Eight particles with a power-law potential in two dimensions: the lowest level of each permutation symmetry

Eight particles of equal mass move in the two-dimensional continuum at zero total momentum, with H = Σpᵢ²/2m + Σv(rᵢⱼ) over 28 pairs and v(r) = √r. Units are ħ = m = 1. Functions of their positions are sorted by Young diagrams, from the symmetric [8] to the antisymmetric [1,1,1,1,1,1,1,1]. Bound the bottom E of the spectrum for each diagram with at most four rows. Which orderings follow?

Bounds and ranges are rounded outwards (lower ends down, upper ends up); error margins can move even an exact value by one in its last digit. Gaps come from the printed numbers.

Pairs. At zero total momentum H is the sum over pairs of ap² + v with a = 2/8 (Hall–Post), so an even pair is above that operator's lowest even level, and an odd pair above its lowest odd one. These are at least 1.148 and 1.581. On average, even pairs outnumber odd ones by the diagram's content, Σ(column − row).
Stars. H is also half the sum, over each choice of a central particle, of the others moving independently around it in ap² + v with a = 1/7 (Lévy-Leblond). They must fill its levels as if each column of the diagram were one kind of fermion. Let Fₙ be the sum of the lowest n states; labels such as 1p count the levels within a partial wave. A column of length n then contributes [(8 − n)Fₙ + nFₙ₋₁]/2. The lowest states are at or above 1.027 (1s), 1.413 (1p ×2) and 1.614 (2s).
diagram | content | even, odd pairs | pairs: E ≥
[8] | 28 | 28, 0 | 32.14
[7,1] | 20 | 24, 4 | 33.87
[6,2] | 14 | 21, 7 | 35.17
[6,1,1] | 12 | 20, 8 | 35.60
[5,3] | 10 | 19, 9 | 36.04
[5,2,1] | 7 | 17.5, 10.5 | 36.69
[5,1,1,1] | 4 | 16, 12 | 37.34
[4,4] | 8 | 18, 10 | 36.47
[4,3,1] | 4 | 16, 12 | 37.34
[4,2,2] | 2 | 15, 13 | 37.77
[4,2,1,1] | 0 | 14, 14 | 38.20
[3,3,2] | 0 | 14, 14 | 38.20
[3,3,1,1] | −2 | 13, 15 | 38.63
[3,2,2,1] | −4 | 12, 16 | 39.07
[2,2,2,2] | −8 | 10, 18 | 39.93
Stars beat pairs for none of these; for [2,2,2,2] they give 4 F₄ + 4 F₃ ≥ 37.28.

Upper bounds come from one determinant for each column, a product that has exactly that symmetry because the columns fill nested sets of oscillator orbitals, the lowest being exp(−r²/2s), filled in the order x, y, xx, xy, …. With Q quanta, their internal kinetic energy is (Q + 7)/2s, and their potential energy is a sum of Talmi integrals Iₖ, the means of v in the densities r²ᵏ exp(−r²/2s). As v is concave in r², any tangent α + λr² lies above it, and that solvable problem bounds E from the same side (envelope theory). The gap to the best lower bound is relative to the trial state's kinetic energy.
diagram | Q | ⟨V⟩ | s | E ≤ | envelope: E ≤ | gap
[8] | 0 | 28I₀ | 0.541 | 32.36 | 35.01 | 3.4%
[7,1] | 1 | 24I₀ + 4I₁ | 0.585 | 34.18 | 36.93 | 4.5%
[6,2] | 2 | (83/4)I₀ + (13/2)I₁ + (3/4)I₂ | 0.627 | 35.89 | 38.71 | 10%
[6,1,1] | 2 | 20I₀ + 8I₁ | 0.626 | 35.96 | 38.71 | 5.0%
[5,3] | 3 | (73/4)I₀ + (15/2)I₁ + (9/4)I₂ | 0.667 | 37.49 | 40.37 | 19%
[5,2,1] | 3 | 17I₀ + 10I₁ + I₂ | 0.665 | 37.61 | 40.37 | 12%
[5,1,1,1] | 4 | (31/2)I₀ + (45/4)I₁ − I₂ + (9/4)I₃ | 0.705 | 39.00 | 41.94 | 21%
[4,4] | 4 | (33/2)I₀ + 7I₁ + (9/2)I₂ | 0.705 | 39.00 | 41.94 | 32%
[4,3,1] | 4 | (59/4)I₀ + (21/2)I₁ + (11/4)I₂ | 0.702 | 39.16 | 41.94 | 23%
[4,2,2] | 4 | 14I₀ + 12I₁ + 2I₂ | 0.701 | 39.23 | 41.94 | 19%
[4,2,1,1] | 5 | (209/16)I₀ + (209/16)I₁ − (21/16)I₂ + (51/16)I₃ | 0.741 | 40.51 | 43.43 | 29%
[3,3,2] | 5 | 12I₀ + 12I₁ + 4I₂ | 0.737 | 40.73 | 43.43 | 31%
[3,3,1,1] | 6 | (91/8)I₀ + (107/8)I₁ − (7/8)I₂ + (33/8)I₃ | 0.775 | 41.92 | 44.84 | 39%
[3,2,2,1] | 6 | (83/8)I₀ + (117/8)I₁ − (3/8)I₂ + (27/8)I₃ | 0.773 | 42.04 | 44.84 | 35%
[2,2,2,2] | 8 | (489/64)I₀ + (255/16)I₁ − (37/32)I₂ + (63/16)I₃ + (105/64)I₄ | 0.84 | 44.63 | 47.48 | 53%

What follows. The bounds order 67 of the 105 pairs of diagrams, through chains of these steps: [8] is below [7,1]; [7,1] is below [6,2] and [6,1,1]; [6,2] and [6,1,1] are below [5,3], [5,2,1], [5,1,1,1], [4,4] and [4,3,1]; [5,3] and [5,2,1] are below [4,2,2], [4,2,1,1], [3,3,2], [3,3,1,1] and [3,2,2,1]; [5,1,1,1] and [4,4] are below [3,2,2,1] and [2,2,2,2]; [4,3,1] and [4,2,2] are below [2,2,2,2]. Among them are [6,1,1] < [5,3] and [6,1,1] < [4,4], where neither diagram comes from the other by moving boxes downwards. The step from [8] to [7,1] costs between 1.51 and 2.04.